Exactly solvable pieces for the spin-3/2 Heisenberg model on the Shastry–Sutherland lattice, J = (1, 2/3)

Spins 3/2 sit on the infinite Shastry–Sutherland lattice (a square lattice with orthogonal diagonal dimers, equivalent to the tiling 3².4.3.4). Its 2D cell has four sites (A1 to A4), and A2(−1,0) is A2 shifted by (−1,0) cells. Each cell's ten bonds form two symmetry classes:
class 1, J₁ = 1: A1–A2, A1–A2(−1,0), A1–A3, A1–A3(0,1), A2–A4, A2–A4(0,1), A3–A4, A3–A4(−1,0) (making a connected net)
class 2, J₂ = 2/3: A1–A4(−1,1), A2–A3 (making dimers)
H = Σ J Sᵢ·Sⱼ counts each bond once, with ħ = 1. Bound the ground-state energy per site, e.

Decimal bounds are rounded outwards (lower ones down, upper ones up). Gaps and percentages come from the printed numbers.

Let cₖ be the mean of ⟨S·S⟩ over class k. The classes have 2 and 1/2 bonds per site, so e = 2c₁ + (1/3)c₂. An operator inequality on a small piece, averaged over its symmetry copies, constrains c₁ and c₂ in any state. Minimizing e under such constraints gives a lower bound. A piece's sites are numbered as listed, and a sum of spins shares its letter with its quantum number.

Single bonds allow −15/4 ≤ c₁, c₂ ≤ 9/4, so e ≥ −35/4, with the optimum c = (−15/4, −15/4).

Stars.
(a) On the four-arm star {A1, A2, A3, A2(−1,0), A3(0,1)}, K = S₂+S₃+S₄+S₅ and T = S₁+K give S₁·K = (1/2)T(T+1) − (1/2)K(K+1) − 15/8, with minimum −21/2 at (K, T) = (6, 9/2) (next −9 at (5, 7/2), then −15/2 at (4, 5/2)). Its four bonds of class 1 give 4c₁ ≥ −21/2, which the last optimum's −15 violates.
(b) On the five-arm star {A1, A2, A3, A2(−1,0), A3(0,1), A4(−1,1)}, K = S₂+…+S₆ and T = S₁+K give S₁·K = (1/2)T(T+1) − (1/2)K(K+1) − 15/8, with minimum −51/4 at (K, T) = (15/2, 6) (next −45/4 at (13/2, 5), then −39/4 at (11/2, 4)). Its bonds 1–2, 1–3, 1–4, 1–5 (class 1) and 1–6 (class 2) give 4c₁ + c₂ ≥ −51/4, which the last optimum's −75/4 violates.
By (a) and (b), e = (1/6)(4c₁) + (1/3)(4c₁ + c₂) ≥ −7/4 − 17/4 = −6, now at c = (−21/8, −9/4).

Simplices.
(c) On the triangle {A1, A2, A3}, T = S₁+S₂+S₃ gives S₁·S₂ + S₁·S₃ + S₂·S₃ = (1/2)T(T+1) − 45/8, with minimum −21/4 at T = 1/2 (next −15/4 at 3/2, then −5/4 at 5/2). Its bonds 1–2, 1–3 (class 1) and 2–3 (class 2) give 2c₁ + c₂ ≥ −21/4, which the last optimum's −15/2 violates.
By (a) and (c), e = (1/3)(4c₁) + (1/3)(2c₁ + c₂) ≥ −7/2 − 7/4 = −21/4, now at c = (−21/8, 0).

Complete multipartite pieces gain nothing, as c = (−21/8, 0) still satisfies the one inequality kept for these pieces: 4c₁ ≥ −12, from equal weights on the square {A1, A4, A2, A3} (opposite corners first).

Pieces with weighted inner bonds.
(d) On the 5-site piece {A1, A2(−1,0), A3(0,1), A2, A3}, K = S₄+S₅, L = S₂+S₃+K and T = S₁+L give 2S₁·L + S₄·S₅ = T(T+1) − L(L+1) + (1/2)K(K+1) − 15/2, with minimum −75/4 at (K, L, T) = (2, 5, 7/2) and (3, 6, 9/2) (next −71/4 at (1, 4, 5/2)). Its bonds 1–2, 1–3, 1–4, 1–5 (class 1) and 4–5 (class 2), counted with their weights, give 8c₁ + c₂ ≥ −75/4, which the last optimum's −21 violates.
(e) On the 6-site piece {A1, A2, A3, A4(−1,1), A2(−1,0), A3(0,1)}, K = S₂+S₃, L = S₅+S₆, M = S₄+L, N = K+M and T = S₁+N give 10S₁·N + 6S₄·L + 5S₂·S₃ = 5T(T+1) − 5N(N+1) + 3M(M+1) − 3L(L+1) + (5/2)K(K+1) − 195/4, with minimum −429/4 at (K, L, M, N, T) = (2, 3, 3/2, 7/2, 2), (2, 3, 5/2, 9/2, 3), (3, 3, 3/2, 9/2, 3) and (3, 3, 5/2, 11/2, 4) (next −409/4 at (1, 3, 3/2, 5/2, 1) and (1, 3, 5/2, 7/2, 2)). Its bonds 1–2, 1–3, 1–5, 1–6, 4–5, 4–6 (class 1) and 1–4, 2–3 (class 2), counted with their weights, give 52c₁ + 15c₂ ≥ −429/4, which the last optimum's −273/2 violates.
By (d) and (e), e = (19/102)(8c₁ + c₂) + (1/102)(52c₁ + 15c₂) ≥ −475/136 − 143/136 = −309/68, now at c = (−87/34, 117/68).

Trial states give upper bounds.
Put A2 and A3 down and A1 and A4 up in every cell. Then 8 of 8 and 0 of 2 bonds are antiparallel, so c = (−9/4, 9/4) and e ≤ −15/4 = −3.75.
On each antiparallel bond, with i up and j down, now apply exp(−2iθ SˣᵢSʸⱼ), and write s = sin θ, u = cos θ. These gates commute, and a partner of spin S shortens a site's mean spin by u^(2S). Summing 2S over a site's partners gives m = 12. With g = uᵐ⁻¹, a gated bond's ⟨S·S⟩ is multiplied by gᵢgⱼ + s(gᵢ + gⱼ), and any other's by u^(2S) for each partner that its ends don't share:
  c₁ = −(9/4)u²² − (9/2)su¹¹
  c₂ = (9/4)u¹²
At s = 0.09, c ≈ (−2.4447, 2.1428) and e ≤ −4.1751.

Each row keeps the pieces above it, except in the last column. Gaps run from the exact fractions above to the −4.1751 of the gated state, relative to its magnitude.
pieces added | inequalities kept for these pieces (the strongest for each left side) | e ≥ | gap | e ≥ from these and single bonds
single bonds | 4 | −8.7500 | 110% | −8.7500
stars | 5 | −6.0000 | 44% | −6.0000
simplices | 1 | −5.2500 | 26% | −6.7500
complete multipartite pieces | 1 | −5.2500 | 26% | −7.2500
pieces with weighted inner bonds | 98 | −4.5442 | 8.8% | −4.5442
The last column also rests on:
  for simplices, e = (4/3)c₁ + (1/3)(2c₁ + c₂) ≥ −5 − 7/4 = −27/4
  for complete multipartite pieces, e = (1/3)c₂ + (1/2)(4c₁) ≥ −5/4 − 6 = −29/4
Of the inequalities kept in all rows together, 99 aren't printed above, as no bound in the table needs them.

So −4.5442 ≤ e ≤ −4.1751. The gated state leaves slack 1.3352 in (d) and 12.2676 in (e). Multiplied by 19/102 and 1/102, that is 67% and 33% of the gap of 0.3691. With e ≤ −4.1751, single bonds and the lettered inequalities force −2.625 ≤ c₁ ≤ −2.121; c₂ ≥ 0.205.

Varying J₂ alone also uses:
  4c₁ + 2c₂ ≥ −19/2, from weights 2 (3–4) and 1 (1–3, 1–4, 2–3, 2–4) on the braced square {A1, A4, A2, A3}
  15c₁ + 7c₂ ≥ −69/2, from weights 4 (1–2, 1–3, 1–4, 1–5) and 3 (2–3, 4–5) on the bow tie {A1, A2, A3, A2(−1,0), A4(−1,1)}
  68c₁ + 21c₂ ≥ −567/4, from weights 14 (1–2, 1–3, 1–4, 1–5, 1–6), 7 (2–3) and 6 (4–5, 4–6) on the 6-site piece {A1, A2, A3, A4(−1,1), A2(−1,0), A3(0,1)}
The bound is then a broken line:
J₂ | optimal c | e ≥
0 to 1/2 | (−21/8, 9/4) | −21/4 + (9/8)J₂
1/2 to 15/13 | (−87/34, 117/68) | −87/17 + (117/136)J₂
15/13 to 21/17 | (−7/4, −13/12) | −7/2 − (13/24)J₂
21/17 to 28/15 | (−153/92, −879/644) | −153/46 − (879/1288)J₂
28/15 to 2 | (−5/4, −9/4) | −5/2 − (9/8)J₂